Three electrons in a triple well, in one dimension

Three electrons (ħ = m = 1) move in the continuum on the whole line, in the potential v(x) = −6/cosh²(x + 2.5) − 6/cosh²(x + 0.5) − 7/cosh²(x − 2.5). They have the softened Coulomb repulsion w(r) = 2/√(r² + 0.0625). E is the lowest doublet, and E′ the lowest quartet.

Bounds, including those on v, orbital energies and Onsager's cost, are rounded outwards (lower ones down, upper ones up). Gaps come from the printed numbers.

Cutting the line at ±6 with Neumann conditions can only lower E, and v ≥ −0.026 outside. With one, two or three electrons out there, their repulsion dropped and the rest bounded as below, the energy is at least −10.446 − 0.026 = −10.472, −5.520 − 2 × 0.026 = −5.572 or −3 × 0.026 = −0.078. So a lower bound for |x| < 6 holds on the whole line, up to −10.472.

Inside the cuts, orbitals 1 to 5 have energies of at least −5.520, −5.451, −4.885, −3.220, −2.777. Dropping w gives E ≥ −2 × 5.520 − 5.451 = −16.491.

Onsager: w is positive definite, so the three electrons with countercharges 0.6, 0.6 and 0.6 at −2.5, −0.5 and 2.5 have energy ≥ 0, self-terms included. In place of their repulsion, v gains 0.6w(|x + 2.5|) + 0.6w(|x + 0.5|) + 0.6w(|x − 2.5|), at a cost of ½(3 + 0.6² + 0.6² + 0.6²)w(0) + 0.36w(2) + 0.36w(3) + 0.36w(5) ≤ 17.061. The new levels inside the cuts give E ≥ −2 × 1.927 − 1.853 − 17.061 = −22.768, worse than dropping w.

A preliminary trial state gives E ≤ −13.56. Bazley's inequality w ≥ P[P(w + c)⁻¹P]⁻¹P − c holds for any projection P and shift c > 0. If P keeps the orbital products with energy under the cutoff −13.56 + 3c, all others stay at or above −13.56, and a finite matrix gives the bound. Projected singly, the pairs in the orbitals (1,1,2), even or odd under exchange, would trade means for harmonic means:
pair | number | ⟨w⟩ | 1/⟨1/(w + 0.7)⟩ − 0.7
(1,1) even | 1 | 3.030 | 2.095
(1,2) odd | 1.5 | 0.620 − 0.069 ≈ 0.551 | 0.534
(1,2) even | 0.5 | 0.620 + 0.069 ≈ 0.689 | 0.569
First order is about −16.491 + 3.030 + 1.5 × 0.551 + 0.5 × 0.689 ≈ −12.290. The cutoff −11.46 keeps 46 doublets and gives −13.571. The best trial state's main configurations in the first eight orbitals have these uncertified weights.
orbitals | energy | in that matrix's lowest state | in the best trial state
(1,1,2) | −2 × 5.520 − 5.451 = −16.491 | 0.6190 | 0.6074
(2,3,3) | −5.451 − 2 × 4.885 = −15.221 | 0.2885 | 0.2976
(1,2,4) | −5.520 − 5.451 − 3.220 = −14.191 | 0.0549 | 0.0569
(1,2,3) | −5.520 − 5.451 − 4.885 = −15.856 | 0.0168 | 0.0162
(1,2,5) | −5.520 − 5.451 − 2.777 = −13.748 | 0.0055 | 0.0057
(1,2,2) | −5.520 − 2 × 5.451 = −16.422 | 0.0056 | 0.0055
(1,3,3) | −5.520 − 2 × 4.885 = −15.290 | 0.0034 | 0.0034
all others | – | 0.0063 | 0.0073

Rayleigh–Ritz with walls at ±6 gives upper bounds, and gaps are relative to w's effect, 2.93.
c | cutoff | Neumann states | lower | upper | gap | time
0.7 | −11.46 | 46 | −13.5709 | −13.5631 | 0.27% | 50 ms
1.5 | −9.06 | 124 | −13.5686 | −13.5648 | 0.13% | 70 ms
3 | −4.56 | 421 | −13.5674 | −13.5655 | 0.065% | 0.16 s
5 | 1.44 | 1139 | −13.56668 | −13.56586 | 0.028% | 0.91 s
At the fixed cutoff −4.56, c = 0.15 gives −13.5689, c = 1.5 gives −13.5679, c = 3 gives −13.5674 and c = 3.3 gives only the omitted states' −4.56 − 3 × 3.3 = −14.46. Altogether −13.56668 ≤ E ≤ −13.56586.

The same method encloses the other state.
state | bound without w (inside the cuts) | main orbitals and weight | lower | upper | minus E
lowest quartet | −15.856 | (1,2,3), 96% | −13.51029 | −13.50993 | [0.05557, 0.05675]

Other repulsions give:
w | E | E′ − E
0.2/√(r² + 0.0625) | [−16.0935, −16.0917] | [0.48142, 0.48329]
0.5/√(r² + 0.0625) | [−15.5700, −15.5649] | [0.31669, 0.32205]
1/√(r² + 0.0625) | [−14.8268, −14.8215] | [0.16471, 0.17060]
3/√(r² + 0.0625) | [−12.42516, −12.42478] | [0.02215, 0.02313]